Three strictly correlated electrons in a row of two Gaussian dots

On a continuous line, the density ρ is a sum of normalized peaks, with weights 1 for exp(−x²) and 2 for exp(−0.5(x − 2)²). Pairs at distance d repel with w = 1/d. V is the least mean repulsion of any plan, a joint distribution of the three positions with density ρ.

Bounds on the repulsion are rounded outwards (lower ones down, upper ones up), but the terms of a sum to the nearest. Gaps come from the printed numbers.

Let N(x) be the mean number to the left of x. For falling, convex w, Seidl's plan is optimal (Colombo, De Pascale and Di Marino): draw t uniformly from (0, 1), and put the electrons where N(x) = t, t + 1 and t + 2. It keeps the count in every interval as steady as whole numbers allow. Here the electrons' territories meet at x = 0.65 and 2.00.

To bound its energy, cut t into K equal slices. Since w is convex, a pair's mean repulsion in a slice is at least w at its mean distance (Jensen), and at most the chord of w there, drawn across all distances that the positions' ranges allow (w at the least, if they are unbounded). For K = 5, with the chords from unrounded positions:
t | ranges of the positions | mean positions | repulsion ≥ | ≤
0 to 0.2 | −∞ to −0.62, 0.65 to 0.94, 2.00 to 2.25 | −1.00, 0.80, 2.13 | 0.55556 + 0.31949 + 0.75188 ≥ 1.626 | 1.954
0.2 to 0.4 | −0.62 to −0.23, 0.94 to 1.23, 2.25 to 2.52 | −0.410, 1.088, 2.387 | 0.6676 + 0.3575 + 0.7698 ≥ 1.794 | 1.872
0.4 to 0.6 | −0.23 to 0.08, 1.23 to 1.50, 2.52 to 2.84 | −0.0701, 1.3661, 2.6774 | 0.6963 + 0.3640 + 0.7626 ≥ 1.822 | 1.897
0.6 to 0.8 | 0.08 to 0.37, 1.50 to 1.76, 2.84 to 3.28 | 0.224, 1.628, 3.045 | 0.7123 + 0.3545 + 0.7057 ≥ 1.772 | 1.850
0.8 to 1 | 0.37 to 0.65, 1.76 to 2.00, 3.28 to ∞ | 0.509, 1.879, 3.755 | 0.7299 + 0.3081 + 0.5330 ≥ 1.571 | 1.922

Averaging over the slices, with the last upper bound standing for V in gap/V:
K | V ≥ | V ≤ | gap/V | time
1 | 1.69 | no bound | – | <0.01 s
2 | 1.70 | 2.92 | 71% | <0.01 s
5 | 1.7170 | 1.8990 | 11% | 0.02 s
20 | 1.7226 | 1.7393 | 0.97% | 0.06 s
100 | 1.72345 | 1.72492 | 0.085% | 0.2 s
500 | 1.723534 | 1.723706 | 0.010% | 1 s

The dual certificate is the Kantorovich potential u, whose slope at x is the leftward force from the other electrons when one is at x. With u(−∞) = 0, uncertified and from unrounded positions:
x | ρ | N(x) | the others | u′ | u
−1.5 | 0.061 | 0.017 | 0.7, 2.0 | 0.29 | 0.75
−1 | 0.22 | 0.081 | 0.8, 2.1 | 0.42 | 0.93
−0.5 | 0.47 | 0.252 | 1.0, 2.3 | 0.56 | 1.17
0 | 0.67 | 0.546 | 1.4, 2.7 | 0.62 | 1.47
0.5 | 0.70 | 0.894 | 1.9, 3.6 | 0.63 | 1.79
1 | 0.69 | 1.239 | −0.5, 2.3 | 0.16 | 1.96
1.5 | 0.76 | 1.600 | 0.1, 2.8 | 0.06 | 2.02
2 | 0.81 | 1.998 | 0.6, 5.0 | −0.44 | 1.97
2.5 | 0.71 | 2.383 | −0.3, 1.2 | −0.73 | 1.62
3 | 0.48 | 2.683 | 0.2, 1.6 | −0.64 | 1.27
3.5 | 0.26 | 2.866 | 0.5, 1.8 | −0.47 | 0.99
4 | 0.11 | 2.954 | 0.6, 1.9 | −0.32 | 0.79
4.5 | 0.035 | 2.988 | 0.6, 2.0 | −0.23 | 0.66

Moving the peaks, with their shapes fixed (K = 200):
centres | V ≥ | V ≤
0, 1 | 2.31908 | 2.31984
0, 1.5 | 2.00418 | 2.00483
0, 3 | 1.35788 | 1.35836
0, 4 | 1.16751 | 1.16794